The order of the low levels of CH₂⁶⁺ (isosceles triangle with apex angle 120°, R = 1 bohr)

Two electrons move in the continuum around fixed nuclei: C and H(2) are each a distance R from H(1), at an angle of 120°, where R = 1. In atomic units Ĥ = h₁ + h₂ + 1/r₁₂, with h = −∇²/2 − 6/r_C − 1/r_H(1) − 1/r_H(2). Energies omit the nuclear repulsion, 1/1 + 6/1 + 6/1.732 ≈ 10.464. The point group is Cs, with C at (0.33, 0, 0), H(1) at (−0.61, −0.33, 0) and H(2) at (−1.37, 0.33, 0). Levels are numbered 1¹A′, 2¹A′, … in each sector. How much of their order can be proved?

Bounds are rounded outwards (lower ones down, upper ones up). Gaps come from the printed numbers.

The states of h below −1.55 are counted by the eigenvalues above 1 of its Birman–Schwinger kernel. Expanding that in 1950 Sturmians, with a bound on the rest, shows that eigenvalue number 31 is at most 0.96, so there are only 30: 20×a′ + 10×a″. Gaussian orbitals |i⟩ approximate those, and 11×a′ + 4×a″ more allow for correlation. Bounds on their residuals prove h ≥ Σ eᵢ|i⟩⟨i| − 1.55(1 − P), where P projects on all 45. These are the main ones used below, with their radius about the centre of charge, their mean inverse distance from each kind of centre (which shows where they sit) and their e:

orbital | √⟨r²⟩ | ⟨1/r_C⟩ | ⟨1/r_H(1)⟩ | ⟨1/r_H(2)⟩ | e
1a′ | 0.436 | 6.00 | 1.00 | 0.58 | −19.596
2a′ | 0.816 | 1.45 | 1.77 | 0.87 | −6.876
3a′ | 0.913 | 1.53 | 0.92 | 0.60 | −5.961
1a″ | 0.913 | 1.54 | 0.90 | 0.57 | −5.933
4a′ | 1.2 | 1.55 | 0.67 | 0.46 | −5.608
5a′ | 1.4 | 0.90 | 1.05 | 1.41 | −4.115

Without repulsion a configuration has its bare energy, the sum of its e. A state with an electron outside P is only known to lie above −19.596 − 1.55 = −21.146, a ceiling on every bound from these orbitals. Bazley's projection restores part of the repulsion: by Cauchy–Schwarz, 1/r₁₂ is at least the operator that is (Q r₁₂ Q)⁻¹ on a set Q of configurations and 0 elsewhere, so that replacement lowers every level. Here Q holds all 2025 products, and the true Ĥ in the same space gives upper bounds (43 s). Each gap is relative to the level's distance below the one-electron ion at −19.580.

level | leading configuration (uncertified) | its bare energy | lower | upper | gap
1¹A′ | (1a′)² 99% | −19.596 − 19.596 = −39.192 | −35.840 | −35.559 | 1.8%
1³A′ | 1a′ 2a′ 98% | −19.596 − 6.876 = −26.472 | −25.307 | −25.280 | 0.47%
2¹A′ | 1a′ 2a′ 96% | −19.596 − 6.876 = −26.472 | −25.180 | −25.126 | 0.97%
2³A′ | 1a′ 3a′ 97% | −19.596 − 5.961 = −25.557 | −24.266 | −24.236 | 0.64%
1³A″ | 1a′ 1a″ 98% | −19.596 − 5.933 = −25.529 | −24.227 | −24.196 | 0.67%
3¹A′ | 1a′ 3a′ 95% | −19.596 − 5.961 = −25.557 | −24.150 | −24.097 | 1.2%
1¹A″ | 1a′ 1a″ 96% | −19.596 − 5.933 = −25.529 | −24.108 | −24.053 | 1.2%
3³A′ | 1a′ 4a′ 97% | −19.596 − 5.608 = −25.204 | −24.016 | −23.988 | 0.64%
4¹A′ | 1a′ 4a′ 95% | −19.596 − 5.608 = −25.204 | −23.862 | −23.803 | 1.4%
4³A′ | 1a′ 5a′ 95% | −19.596 − 4.115 = −23.711 | −22.931 | −22.900 | 0.93%
5¹A′ | 1a′ 5a′ 92% | −19.596 − 4.115 = −23.711 | −22.871 | −22.822 | 1.5%

The same calculation puts every other level at −22.375 or above, so exactly 6·1 + 5·3 = 21 states lie lower, counting each level's spin and spatial degeneracy. The proved order is 1¹A′ < 1³A′ < 2¹A′ < 2³A′ < 1³A″ < {3¹A′, 1¹A″} < 3³A′ < 4¹A′ < 4³A′ < 5¹A′, with overlapping enclosures in braces. Repulsion puts 1³A″ below 3¹A′, although 1a′ 1a″ starts 0.028 above 1a′ 3a′.

Separate Temple–Lehmann bounds with correlated Gaussians, listed only where they beat Bazley's and at least halve the gap, narrow 1¹A′ to [−35.5694044, −35.5693868], 1³A′ to [−25.28361, −25.28235], 2¹A′ to [−25.141, −25.129], 1³A″ to [−24.198722, −24.197967] and 4¹A′ to [−23.825, −23.806].

Where one configuration makes up at least half of both a triplet and a singlet of the same symmetry, the best of these enclosures test Hund's rule. The means are those of the pure configuration in each spin:

configuration | levels | ⟨r₁₂⟩ | ⟨1/r₁₂⟩ | singlet − triplet | lower level
1a′ 2a′ | 1³A′, 2¹A′ | 0.966, 0.934 | 1.23, 1.44 | [0.14135, 0.15461] | triplet
1a′ 3a′ | 2³A′, 3¹A′ | 0.880, 0.833 | 1.38, 1.59 | [0.086, 0.169] | triplet
1a′ 1a″ | 1³A″, 1¹A″ | 0.873, 0.825 | 1.38, 1.60 | [0.089967, 0.145722] | triplet
1a′ 4a′ | 3³A′, 4¹A′ | 0.959, 0.931 | 1.25, 1.50 | [0.163, 0.210] | triplet
1a′ 5a′ | 4³A′, 5¹A′ | 1.57, 1.56 | 0.814, 0.902 | [0.029, 0.109] | triplet